Moment hierarchy for the spin-1/2 Heisenberg model on a bond-depleted body-centred cubic lattice, J = (−0.6, 1, 0.2)

Spins 1/2 sit on an infinite body-centred cubic lattice with 3/8 of its bonds removed. Its 3D cell has four sites (A1, A2, B1, B2), and A2(0,1,0) is A2 shifted by (0,1,0) cells. Each cell's ten bonds form three symmetry classes:
class 1, J₁ = −0.6: A1–A2, A1–A2(0,1,0) (making chains)
class 2, J₂ = 1: A1–B1(0,1,1), A1–B2(1,0,−1), A2–B1, A2–B2 (making chains)
class 3, J₃ = 0.2: A1–B1(−1,1,1), A1–B2(0,0,−1), A2–B1(1,0,0), A2–B2(1,0,0) (making chains)
H = Σ J Sᵢ·Sⱼ counts each bond once, with ħ = 1. Bound the ground-state energy per site, e.

Bounds and proved ranges are rounded outwards (lower ends down, upper ends up), and a tiny safety margin can shift even round values. Gaps and percentages come from the printed numbers.

Let c₁, c₂, c₃ be the means of ⟨S·S⟩ over each class. Then e = −0.3 c₁ + c₂ + 0.2 c₃. Adding angular momenta shows −c₁ ≥ −1/4 on a bond, 2c₂ ≥ −1 on a two-arm star (A1, B1(0,1,1), B2(1,0,−1)) and 2c₂ + c₃ ≥ −5/4 on a three-arm star (A1, B2(0,0,−1), B1(0,1,1), B2(1,0,−1)). Multiplying by 0.3, 0.3 and 0.2 and summing gives e ≥ −0.6250.

Any state bounds e from above. These repeat a unit along the given cell vectors, perhaps with commuting or disjoint gates on top, so that interval arithmetic can evaluate them on the infinite lattice.
optimized unit | repeated by | e ≤
four unentangled spins | (1,0,0) (0,1,0) (0,0,1) | −0.375 + 10⁻⁶
four spins with 10 commuting gates exp(−iθSᶻSᶻ), one a bond, in local axes | (1,0,0) (0,1,0) (0,0,1) | −0.4838
one 16-site cluster | (2,0,0) (1,1,−1) (0,1,1) | −0.4834
one 16-site cluster joined by one 4-site gate | (2,0,0) (1,1,−1) (0,1,1) | −0.4904

The matrix ⟨P†Q⟩ over any list of operators is positive semidefinite in every state. A ground state averaged over symmetries keeps its energy, so entries can be equated under translations and 8 point operations, and many vanish or coincide by spin symmetries and time reversal. Optimizing over the remaining entries, or moments, is a semidefinite program, whose dual certificate is verified in interval arithmetic. Lists are centred on A1 and B1, with 1 included, and reach is the sum of an operator's sites' distances from the centre, in bonds. For example, with A1, A2, B1(0,1,1) as sites 0 to 2, the matrix's real part, summed over components, includes
P \ Q | S₀ | S₁ | S₂ | iS₀×S₁ | iS₀×S₂
S₀ | 3/4 | c₁ | c₂ | −c₁ | −c₂
S₁ | c₁ | 3/4 | ⟨S₁·S₂⟩ | c₁ | 0
S₂ | c₂ | ⟨S₁·S₂⟩ | 3/4 | 0 | c₂
iS₀×S₁ | −c₁ | c₁ | 0 | 3/8 − (1/2)c₁ | (1/2)⟨S₁·S₂⟩
iS₀×S₂ | −c₂ | 0 | c₂ | (1/2)⟨S₁·S₂⟩ | 3/8 − (1/2)c₂

rung | operators added (how many at each centre) | moments | e ≥ | relative gap to −0.4904 | uncertified c₁, c₂, c₃ | seconds
1 | Sᵢ to reach 1 (7+5) | 13 | −1.1251 | 129% | 0.75, −0.75, −0.75 | <0.1
2 | Sᵢ to reach 2 (25+21) | 64 | −1.1251 | 129% | 0.75, −0.75, −0.75 | <0.1
3 | Sᵢ·Sⱼ on bonds to reach 3 (28+24) | 180 | −0.6954 | 42% | 0.24, −0.55, −0.36 | <0.1
4 | Sᵢ×Sⱼ on bonds to reach 3 (28+24) | 408 | −0.5418 | 10% | 0.18, −0.45, −0.20 | 0.1
5 | rank-2 SᵢSⱼ on bonds to reach 3 (28+24) | 408 | −0.5418 | 10% | 0.18, −0.45, −0.20 | 0.1
6 | products of spins two steps apart to reach 2 (99+66) | 1281 | −0.5330 | 8.7% | 0.17, −0.45, −0.18 | 0.9
7 | three-spin products to reach 3 (148+104) | 1281 | −0.5263 | 7.3% | 0.18, −0.44, −0.19 | 2
8 | Sᵢ to reach 3 (67+61); Sᵢ×Sⱼ on bonds to reach 5 (98+84) | 4445 | −0.5168 | 5.4% | 0.16, −0.43, −0.18 | 30
Rank 2 is the symmetric traceless part of the tensor product, and pairs two steps apart get all three products. Three-spin products live on connected triples, as Sᵢ(Sⱼ·Sₖ) and Sᵢ·(Sⱼ×Sₖ). The levels of a two-arm star require 2c₂ ≥ −1, but rungs 1, 2 and 3 have −1.50, −1.50 and −1.10. Rung 4 has −0.90.

Starting from rung 7's −0.5263, each group of operators is either dropped or extended by one shell, and the extensions' gains were used to choose rung 8:
operators | e ≥ if dropped | next reach (how many) | moments | e ≥ if extended
Sᵢ | −0.5286 | 3 (67+61) | 2585 | −0.5200
Sᵢ·Sⱼ on bonds | −0.5263 | 5 (98+84) | 2218 | −0.5257
Sᵢ×Sⱼ on bonds | −0.5292 | 5 (98+84) | 3141 | −0.5195
rank-2 SᵢSⱼ on bonds | −0.5263 | not run | – | –
products of spins two steps apart | −0.5282 | not run | – | –
three-spin products | −0.5330 | 4 (164+120) | 2021 | −0.5260
Dropping three-spin products costs most, 0.0067 or 19% of that rung's gap. Of the extensions that were run, that of Sᵢ×Sⱼ on bonds gains most, 0.0068 or 19% of that rung's gap. Adding Sᵢ·Sⱼ on bonds gained 0.4297 at first, but none of that is lost by dropping them now.

Rung 8 raises the −0.6250 worked out above to −0.5168, with a separate certificate that isn't printed. So −0.5168 ≤ e ≤ −0.4904, which is 0.1154 to 0.1418 below the unentangled state's −0.375. Quantum Monte Carlo on 1152 sites at temperature 1/40 gives an uncertified −0.4993 ± 0.0001, 66% of the way from the lower bound to the upper. Minimizing and maximizing a mean under rung 7 and e ≤ −0.4904 bounds it too.
symmetry-averaged mean | rung 8, uncertified | best trial state | proved range
c₁ | 0.164 | 0.153 | 0.022 to 0.241
c₂ | −0.432 | −0.414 | −0.466 to −0.360
c₃ | −0.179 | −0.153 | −0.328 to 0.027
S·S on A1–B1 (2 steps) | −0.171 | not run | −0.292 to 0.013
S·S on A1–A1(1,0,0) (2 steps) | 0.156 | not run | −0.090 to 0.244
S·S on A1–A2(−1,0,0) (3 steps) | 0.167 | not run | ≥ −0.248
S·S on A1–A1(0,0,1) (3 steps) | 0.155 | not run | not run
S·S on A1–B1(−1,0,0) (4 steps) | −0.168 | not run | not run

At other values of the spin S, rung 7 and a state with commuting gates, its repeating unit and angles chosen afresh for each row, give these bounds, beside the rung's uncertified means, all divided by S²:
S | e/S² ≥ | e/S² ≤ | relative gap | c₁ | c₂ | c₃ | S·S on A1–B1
1 | −1.7709 | −1.6928 | 4.6% | 0.85 | −1.33 | −0.91 | −0.90
3/2 | −1.6724 | −1.6239 | 3.0% | 0.91 | −1.21 | −0.95 | −0.94
2 | −1.6264 | −1.5913 | 2.2% | 0.93 | −1.15 | −0.97 | −0.96
5/2 | −1.5998 | −1.5722 | 1.8% | 0.95 | −1.12 | −0.97 | −0.97
3 | −1.5824 | −1.5598 | 1.4% | 0.96 | −1.10 | −0.98 | −0.97